Searching for the best lower bound from a fixed number of operators: 4 electrons in 5 orbitals of Be₃ as a chain with spacing 2.10 Å and an angle of 160°

Be₃, as a chain with spacing 2.10 Å and an angle of 160°. We keep 4 electrons in 5 localized RHF/6-31G* orbitals, and freeze the other 8. Filled in the mean field: 1 = σ(Be1–Be2–Be3), 2 = σ(Be2–Be3). Empty: 3 = p(Be1), 4 = σ*(Be2–Be3), 5 = σ*(Be1–Be2–Be3).

Let a_p and b_p remove an up and a down electron from orbital p, and E_pq = a_p†a_q + b_p†b_q. Then H = Σ h_pq E_pq + ½ Σ (pq|rs) (E_pq E_rs − δ_qr E_ps) is defined by these rounded integrals, with h_pq = h_qp and (pq|rs) = (qp|rs) = (rs|pq). Any others are set to zero. That can drop small repulsion integrals, apart from their mean field, which we add to h. With that and the rounding, this H is only a model of the active space. Energies are in millihartree.
h11 = −1145, h22 = −1097, h33 = −590, h44 = −804, h55 = −751, h12 = −151, h13 = 3, h14 = 27, h15 = −47, h23 = −6, h24 = 67, h25 = −38, h34 = 13, h45 = 80
(11|11) = 336, (11|22) = 245, (11|33) = 219, (11|44) = 258, (11|55) = 354, (22|22) = 325, (22|33) = 140, (22|44) = 326, (22|55) = 261, (33|33) = 377, (33|44) = 143, (33|55) = 233, (44|44) = 350, (44|55) = 270, (55|55) = 404
(12|12) = 31, (13|13) = 5, (14|14) = 40, (15|15) = 45, (23|23) = 2, (24|24) = 50, (25|25) = 39, (34|34) = 4, (35|35) = 13, (45|45) = 17
(11|12) = 24, (11|14) = 32, (11|24) = −32, (11|25) = 46, (11|34) = −2, (11|45) = 21, (22|12) = 33, (22|14) = −42, (22|15) = 25, (22|23) = 6, (22|24) = −11, (22|25) = −28, (22|45) = 26, (33|12) = −18, (33|14) = 30, (33|15) = −24, (33|23) = −5, (33|24) = −18, (33|25) = 30, (33|35) = 5, (33|45) = −18, (44|12) = 33, (44|14) = −43, (44|15) = 25, (44|23) = 6, (44|24) = −9, (44|25) = −24, (44|45) = 28, (55|12) = 25, (55|14) = 35, (55|23) = 2, (55|24) = −31, (55|25) = 55, (55|35) = 2, (55|45) = 27
(12|14) = −8, (12|15) = 26, (12|23) = 3, (12|24) = −24, (12|25) = 3, (12|45) = 19, (13|23) = −2, (14|15) = −10, (14|23) = −2, (14|24) = −2, (14|25) = 31, (14|45) = −3, (15|23) = 2, (15|25) = −3, (15|45) = 17, (23|45) = 2, (24|25) = −9, (24|45) = −15, (25|45) = 2, (34|35) = −6

E₀ is the lowest energy of this finite-basis H for 4 electrons with total spin 0. ⟨H⟩ is linear in the moments γ_pq = ⟨E_pq⟩ and Γ(pq|rs) = ⟨E_pq E_rs⟩ − δ_qr γ_ps, the spin-free one- and two-electron reduced density matrices (RDMs). As H is real, we can take the state to be real, with γ_pq = γ_qp and Γ(pq|rs) = Γ(rs|pq) = Γ(qp|sr). Minimizing ⟨H⟩ over all values of the moments that meet a chosen set of necessary conditions is a semidefinite program, and gives a lower bound (the variational 2-RDM method, or bootstrap).

Our operators are the excitations E_pq, the triplet excitations M_pq = √6 b_p†a_q, the singlet pairs S_pq = b_q a_p + b_p a_q, the triplet pairs T_pq = √6 a_q a_p, the hole pairs S† and T†, and c_p = √2 a_p and c†. The square roots only clear fractions. Averaging a state over all directions of its spin leaves γ and Γ unchanged, so we always do so, for trial states too. Then γ and Γ determine the averages of our operators' products. Normal ordering gives
⟨E_pq†E_rs⟩ = δ_pr γ_qs + Γ(qp|rs)
⟨S_pq†S_rs⟩ = Γ(pr|qs) + Γ(ps|qr)

The N-representability conditions that we impose are:
- Sum rules, two for the number of electrons and one for the total spin: Σ γ_pp = 4, Σ_r Γ(pq|rr) = 3γ_pq and Σ_r Γ(pr|rq) = 0.
- Box bounds: 0 ≤ γ_pp ≤ 2, 0 ≤ Γ(pp|qq) ≤ 4, and any other γ is within ±1 and Γ within ±2.
- ⟨A†A⟩ ≥ 0 for each single operator A above.
- The square O†O has ⟨O†O⟩ ≥ 0 for every real combination O of the operators in a chosen basis, so that their moment matrix ⟨A†B⟩ is positive semidefinite. It has a block for each type of operator, and the constant 1 counts as type E. Complete blocks give the P (S, T), Q (S†, T†) and G (E, M) conditions.

This H is small enough to diagonalize, so we do that first. To make a trial state, we take the main kets of the exact lowest state, and optimize and round their amplitudes. This trial state, which we don't normalize, gives an upper bound. In its kets, pq creates the singlet pair a_p†b_q† + a_q†b_p†, and pp creates a_p†b_p†.
ψ = 500|11 22⟩ − 52|11 44⟩ − 34|22 55⟩ − 32|14 25⟩ − 27|22 44⟩ + 23|11 45⟩ − 23|11 55⟩ + 21|22 45⟩ − 18|12 44⟩ − 15|15 24⟩ − 14|12 55⟩ − 10|14 22⟩ + 9|11 25⟩ + 5|44 55⟩ + 2|14 23⟩ + 2|14 55⟩ − |15 23⟩
Its energy is U ≈ −2925.343, and its correlation energy, counted from its first ket, is 20. The orbitals hold 1.96, 1.95, 0.00, 0.05 and 0.04 electrons. By the gap we mean U minus the lower bound, and by a gain or loss a rise or fall of the lower bound. We also solve with complete blocks beforehand, and use that bound and E₀ to judge our progress and decide when to stop.

We start with these operators in the basis:
Complete blocks: M, T
The bound is then −2957.3.

We may add 9 operators, and want the smallest gap. We first choose them greedily. At each step we look for single operators or small groups that would rule out the current minimizer, and shortlist them, mainly by cheap estimates that use ψ. We try each candidate by solving again, and keep the one that raises the bound most per operator. Those that we show or work through are picked afterwards: the winner, and a sample that favours large gains and violations. Choices are made before rounding, and ties or very near ties are broken arbitrarily. Gains, losses and computed bounds follow from the rounded gaps, so a very small gain or loss shows as zero. Moments, matrix entries, weights and other diagnostics are each rounded from unrounded values, so they can disagree in the last digits, or show as zero when small. Numbers are computed in floating point unless they are called proved. Proved bounds are rounded outwards, and the windows between them come from the printed numbers, as do percentages. By the minimizer we mean the optimal moments, taken near their analytic centre if they aren't unique.

The dual solution is a certificate: it writes ⟨H⟩ as the bound plus nonnegative terms, such as weighted squares. A term's slack is its value in ψ, so the slacks add up to the gap and show where the bound, or ψ, falls short. In a tight certificate, an operator's square can therefore have a large weight only if the operator nearly annihilates ψ. A certificate's split into squares isn't unique, so squares that we quote in different places can come from different splits. If a square averages to −v at the minimizer, forcing it up to zero should raise the bound by about kv²/2, where k is its stiffness. A new operator often gains more than that, since it allows other squares too. One extra solve gives the stiffness of every square: 1/k = gᵀ(∇²Φ)⁻¹g, where g is the gradient of that average with respect to the independent moments, and Φ = −μ Σ log det is the interior-point solver's barrier, summed over the blocks and scalar inequalities, at the central path's point with μ = gap/200.

Step 1. The gap is 32.0. We try 22 candidates, and show 9.
The off-diagonal moments that lower the minimizer's energy most, relative to ψ, are Γ(14|25) = −0.62 (−0.19 in ψ; coefficient 62 in ⟨H⟩, counting every term with this moment), γ12 = 0.07 (0.03 in ψ; coefficient −302 in ⟨H⟩) and Γ(24|24) = −0.37 (−0.20 in ψ; coefficient 50 in ⟨H⟩).
add | lowest eigenvector of the enlarged matrix | eigenvalue −v | eigenvector's square in ψ | k | kv²/2 | gain
E11, E22, E44, E55 | 0.5 E44 − 0.5 E55 − 0.5 E11 + 0.5 E22 | −0.067 | 0.032 | 430 | 1.0 | 1.4
E14, E25, E41 | 0.8 E25 + 0.4 E14 + 0.3 E41 | −0.17 | 0.13 | 480 | 6.9 | 8.3
E14, E25, E41, E52 | 0.7 E25 + 0.6 E14 + 0.3 E41 + 0.3 E52 | −0.31 | 0.15 | 240 | 12 | 14.4
E14, E52 | 0.9 E14 + 0.3 E52 | −0.10 | 0.11 | 360 | 1.8 | 2.1
S11, S33, S44 | 0.8 S33 + 0.5 S44 + 0.2 S11 | −0.16 | 0.12 | 140 | 1.8 | 1.6
S15, S24 | 0.7 S15 + 0.7 S24 | −0.063 | 0.0059 | 1300 | 2.6 | 5.1
S15, S33 | 0.7 S15 − 0.7 S33 | −0.10 | 0.005 | 180 | 0.9 | 1.0
S33, S55 | 0.8 S33 + 0.6 S55 | −0.088 | 0.010 | 240 | 0.9 | 1.0
S11†, S22†, S44†, S55† | 0.7 S22† + 0.6 S11† + 0.2 S44† + 0.2 S55† | −0.18 | 0.15 | 140 | 2.3 | 3.4
We keep E14, E25, E41 and E52. The new certificate has E52 in the square of E25 + 0.86 E14 + 0.25 E41 + 0.22 E52, with weight 54, and its cross terms with E52 supply 20 of the coefficient 62 of Γ(14|25) in ⟨H⟩.

Step 2. The gap is 17.56. We try 29 candidates, and show 8.
Slack in each block or other part of the certificate, leaving out any that rounds to zero: single operators 1.3, E 3.1, M 12.1, T 1.1.
Terms with most slack, taking at most one from each block: the square of M24 + 0.85 M15 − 0.47 M22 + 0.44 M54 + … with weight 21 has 4.8; the square of E25 + 0.86 E14 + 0.25 E41 + 0.22 E52 with weight 54 has 3.1.
(a) The minimizer has Γ(15|15) = −0.30 (−0.13 in ψ; coefficient 45 in ⟨H⟩), Γ(13|13) = −0.18 (0.00 in ψ; coefficient 5 in ⟨H⟩), Γ(35|35) = −0.034 (0.000 in ψ; coefficient 13 in ⟨H⟩), Γ(11|11) = 1.79, Γ(33|33) = 0 and Γ(55|55) = 0.02. For O = S55 + 0.9 S33 + 0.2 S11,
⟨O†O⟩ = 2Γ(55|55) + 1.62Γ(33|33) + 0.08Γ(11|11) + 3.6Γ(35|35) + 0.8Γ(15|15) + 0.72Γ(13|13) = 0.04 + 0.00 + 0.14 − 0.12 − 0.24 − 0.13 = −0.31, against 0.082 in ψ.
Adding S11, S33 and S55 would give the enlarged matrix the lowest eigenvalue −0.17, whose eigenvector's square has stiffness 130, which suggests a gain of 1.9. They gain 2.13.
(b) The minimizer has γ45 = −0.09 (−0.03 in ψ; coefficient 160 in ⟨H⟩) and Γ(14|25) = −0.32 (−0.19 in ψ; coefficient 62 in ⟨H⟩). For A = E25, B = E24, C = E14 and D = E41,
⟨A†A⟩ = γ55 + Γ(25|52) = 0.0874
⟨A†B⟩ = γ45 + Γ(24|52) = −0.0668, ⟨B†B⟩ = γ44 + Γ(24|42) = 0.112
⟨A†C⟩ = Γ(14|52) = 0.021, ⟨B†C⟩ = Γ(14|42) = −0.042, ⟨C†C⟩ = γ44 + Γ(14|41) = 0.100
⟨A†D⟩ = Γ(14|25) = −0.318, ⟨B†D⟩ = Γ(14|24) = 0.046, ⟨C†D⟩ = Γ(14|14) = −0.153, ⟨D†D⟩ = γ11 + Γ(14|41) = 1.80
So O = A + 0.6B + 0.3C + 0.2D has ⟨O†O⟩ = −0.0085, against 0.031 in ψ.
Adding E24 would give eigenvalue −0.021 and stiffness 3300, so we expect 0.73. It gains 1.35.
Gains from other candidates: E23 → 0.27; E24 and E33 → 1.85; E32 → 0.15; E42 → 0.59; E55 → 0.41; S22, S33 and S44 → 1.45.
We keep E24, which moves an electron from σ*(Be2–Be3) to σ(Be2–Be3). Since E24 puts an electron into the nearly full σ(Be2–Be3), it nearly annihilates ψ, and its square averages to only 0.027 there. The new certificate has E24 in the square of E25 + 0.77 E14 + 0.3 E24 + 0.22 E41 + …, with weight 68, and its cross terms with E24 supply 41 of the coefficient 160 of γ45 in ⟨H⟩.

Step 3. The gap is 16.21. We try 27 candidates, and show 8.
(a) The minimizer has Γ(13|13) = −0.20 (0.00 in ψ; coefficient 5 in ⟨H⟩), Γ(15|15) = −0.29 (−0.13 in ψ; coefficient 45 in ⟨H⟩), Γ(35|35) = −0.035 (0.000 in ψ; coefficient 13 in ⟨H⟩), Γ(11|11) = 1.80, Γ(33|33) = 0 and Γ(55|55) = 0.02. For O = S55 + 0.9 S33 + 0.3 S11,
⟨O†O⟩ = 2Γ(55|55) + 1.62Γ(33|33) + 0.18Γ(11|11) + 3.6Γ(35|35) + 1.2Γ(15|15) + 1.08Γ(13|13) = 0.04 + 0.00 + 0.32 − 0.13 − 0.35 − 0.22 = −0.34, against 0.22 in ψ.
Adding S11, S33 and S55 would give eigenvalue −0.18 and stiffness 130, so we expect 2.1. They gain 2.24.
(b) The minimizer has Γ(11|44) = 0.19 (0.07 in ψ) and Γ(44|55) = 0.11 (0.02 in ψ). For A = E44, B = E55, C = E11 and D = E22,
⟨A†A⟩ = γ44 + Γ(44|44) = 0.191
⟨A†B⟩ = Γ(44|55) = 0.112, ⟨B†B⟩ = γ55 + Γ(55|55) = 0.120
⟨A†C⟩ = Γ(11|44) = 0.186, ⟨B†C⟩ = Γ(11|55) = 0.055, ⟨C†C⟩ = γ11 + Γ(11|11) = 3.67
⟨A†D⟩ = Γ(22|44) = 0.040, ⟨B†D⟩ = Γ(22|55) = 0.107, ⟨C†D⟩ = Γ(11|22) = 3.541, ⟨D†D⟩ = γ22 + Γ(22|22) = 3.58
So O = A − B − 0.8C + 0.8D has ⟨O†O⟩ = −0.12, against 0.10 in ψ.
Adding E11, E22, E44 and E55 would give eigenvalue −0.11 and stiffness 270, so we expect 1.6. They gain 5.01.
Gains from other candidates: E15 → 0.46; E33 → 0.50; E44 → 0.63; E44 and E55 → 1.90; S11, S33, S44 and S55 → 2.39; S22, S33 and S44 → 1.33.
We keep E11, E22, E44 and E55. To see why E22 and E11 go together, note that E22|11 22⟩ = E11|11 22⟩. So this ket of ψ is annihilated by E22 − E11. Its square averages to 0.11 in ψ, against 3.9 for E22 alone. The new certificate has E11 in the square of E25 + 0.81 E14 + 0.46 E24 − 0.33 E22 + 0.33 E11 + 0.16 E41 + …, with weight 75, and its cross terms with E11 supply 48 of the coefficient 64 of Γ(11|14) in ⟨H⟩.

With 9 operators added, the bound is −2936.54 and the gap is 11.20.

Later choices can make earlier ones redundant, so we next try swaps. We take out each of the added operators in turn, try up to 20 likely others in its place, and list the best of them. For up to seven rounds we make the best swap, unless it gains very little. After the first round, a table may show only the best swap and a random sample of the others.

Swap 1. The gap is 11.20.
Terms with most slack: the square of E25 + 0.81 E14 + 0.46 E24 + 0.4 E55 + … with weight 75 has 2.2; the square of M15 + 0.39 M25 − 0.29 M21 − 0.28 M11 + … with weight 47 has 1.8; the square of T25 + 0.72 T24 + 0.68 T14 + 0.43 T15 + … with weight 34 has 0.8.
Off the diagonal, the energy is lowered most by γ12 = 0.057 (0.033 in ψ; coefficient −302 in ⟨H⟩), Γ(15|15) = −0.27 (−0.13 in ψ; coefficient 45 in ⟨H⟩), Γ(24|24) = −0.31 (−0.20 in ψ; coefficient 50 in ⟨H⟩) and γ45 = −0.061 (−0.035 in ψ; coefficient 160 in ⟨H⟩).
take out | gap without it | put in | gap then
E11 | 14.28 | 1 | 10.93
E14 | 16.82 | E54 | 16.15
E22 | 14.26 | 1 | 12.53
E24 | 12.80 | E45 | 11.57
E25 | 18.12 | E45 | 17.01
E41 | 16.46 | E51 | 15.58
E44 | 13.38 | 1 | 12.49
E52 | 14.31 | E51 | 13.38
E55 | 13.02 | 1 | 10.95
Without E11, the minimizer has γ44 = 0.1250 (0.05 in ψ), Γ(22|22) = 1.798 (1.93 in ψ), γ14 = −0.049, γ22 = 1.866, Γ(14|22) = −0.067, Γ(14|41) = −0.05, Γ(14|44) = 0.013, Γ(22|44) = 0.045 and Γ(44|44) = 0.049. For O = E44 + 0.86 E22 − 0.5 E14 − 1.7,
⟨O†O⟩ = [γ44 + Γ(44|44)] + 0.7396[γ22 + Γ(22|22)] + 0.25[γ44 + Γ(14|41)] + 2.89 + 1.72Γ(22|44) − Γ(14|44) − 3.4γ44 − 0.86Γ(14|22) − 2.924γ22 + 1.7γ14 = 5.793 (diagonal) − 5.842 (cross terms) = −0.049, against 0.033 in ψ.
We swap E11 for the constant.

Swap 2. The gap is 10.93.
Slack by part: single operators 1.1, E 2.2, M 6.6, T 1.0.
take out | gap without it | put in | gap then
E14 | 16.38 | E45 | 15.50
E24 | 12.56 | E45 | 10.81
E41 | 15.74 | E51 | 14.78
E44 | 15.31 | E11 | 12.49
E52 | 14.04 | E45 | 12.99
E55 | 10.96 | E42 | 9.51
Without E55, the minimizer has Γ(24|24) = −0.311 (−0.20 in ψ; coefficient 50 in ⟨H⟩), Γ(24|42) = −0.041 (−0.024 in ψ; coefficient 50 in ⟨H⟩), γ22 = 1.91, γ44 = 0.084, Γ(24|25) = 0.11, Γ(24|52) = 0.03 and Γ(25|52) = −0.02. For O = E24 + 0.2 E42 − 0.06 E52,
⟨O†O⟩ = [γ44 + Γ(24|42)] + 0.04[γ22 + Γ(24|42)] + 0.0036[γ22 + Γ(25|52)] + 0.4Γ(24|24) − 0.12Γ(24|25) − 0.024Γ(24|52) = 0.0430 + 0.0748 + 0.0068 − 0.1244 − 0.0132 − 0.0007 = −0.0137, against 0.021 in ψ.
We swap E55 for E42.

Swap 3. The gap is 9.51.
take out | gap without it | put in | gap then
1 | 15.33 | E11 | 12.22
E14 | 16.23 | E45 | 15.37
E22 | 15.42 | E55 | 13.95
E24 | 11.72 | E45 | 10.41
E25 | 16.56 | E45 | 14.59
E41 | 15.24 | E15 | 12.62
E42 | 10.96 | E51 | 9.88
E44 | 15.16 | E11 | 13.85
E52 | 13.84 | E15 | 11.84
These swaps would gain very little, if anything, so we stop.

A greedy search favours the blocks that it has already opened. So for each block that lacks more than 5 operators at the start, we also try filling it first, and using the others only once it stops gaining. In both stages we undo any last steps that gain little per operator. These are the operators picked, with the gap after each:
Block E first: we end with the same operators as the greedy search.
Block S first: S15 and S24 → 26.92; S11 and S33 → 25.53; S22, S44 and S55 → 19.47; E25 and E41 → 17.04.
Block S† first: S11†, S22†, S44† and S55† → 28.61; S12† → 27.18; S15† → 26.14; S24† → 24.76; S14† → 23.27; S25† → 22.53.
Block T† first: we find no operator or small group in it that is worth adding.
We also try a beam search, with a tighter shortlist. It extends each basis by only its most promising candidates, and keeps the best four such bases of each size, counting those with equal gaps as one. It picks these, with the gap after each: E25 and E41 → 27.03; E24 → 25.53; E14, E44 and E52 → 15.58; E11 and E22 → 13.02; the constant → 10.95.

We can also work downwards, by completing blocks and then repeatedly dropping the new operators that the certificate needs least, until few enough are left:
blocks completed | new operators | gap with them all | left after pruning | gap
E | 26 | 3.53 | 1, E14, E15, E22, E25, E41, E44, E51, E52 | 9.88
all | 76 | 0.553 | 1, E14, E22, E25, E41, E44, E52, S22†, S44† | 12.56
We also try completing block S, block S† or block T†, but even that doesn't beat the greedy choice, so we don't prune them.

The best choice that we kept is the constant, E14, E22, E24, E25, E41, E42, E44 and E52, with a gap of 9.51 against the greedy 11.20. It has 7 operators in common with the greedy choice.

Completing every block, which gives all of P, Q and G, would leave a gap of 0.553. Adding the T1 and T2 conditions as well, ⟨O†O + OO†⟩ ≥ 0 for every cubic O, would leave 0.076.

The sum-of-squares certificate for the conditions that we chose, rounded to rational numbers and verified in exact arithmetic, proves E₀ ≥ −2934.86. These are some of its main squares:
weight | operator | slack
104 | E24 + 0.24 E25 − 0.17 E44 + 0.33 + … | 0.7
70 | E25 + 0.92 E14 − 0.74 E44 + 1.45 + … | 2.2
58 | M15 + 0.15 M22 + 0.15 M25 − 0.14 M21 + … | 1.3
51 | M25 − 0.32 M21 + 0.24 M45 − 0.21 M14 + … | 0.6
50 | T25 + 0.74 T24 + 0.37 T14 − 0.15 T45 + … | 0.7
40 | M14 + 0.39 M12 + 0.38 M22 − 0.33 M54 + … | 0.5
Since E25 takes an electron from the nearly empty σ*(Be1–Be2–Be3), it nearly annihilates ψ, and its square averages to only 0.029 there.
The operator T25 + 0.8 T24 takes an electron from the combination of orbitals φ5 + 0.8φ4 (where φ_p is orbital p), which holds only 0.008 electrons. So its square averages to only 0.011 in ψ, against 0.046 for T25 alone.

With the trial state, we have proved −2934.86 ≤ E₀ ≤ −2925.34, a window of 9.52, or 48% of ψ's correlation energy. Our earlier diagonalization gave E₀ ≈ −2925.42, so the lower bound is off by 9.44 and the upper by 0.08.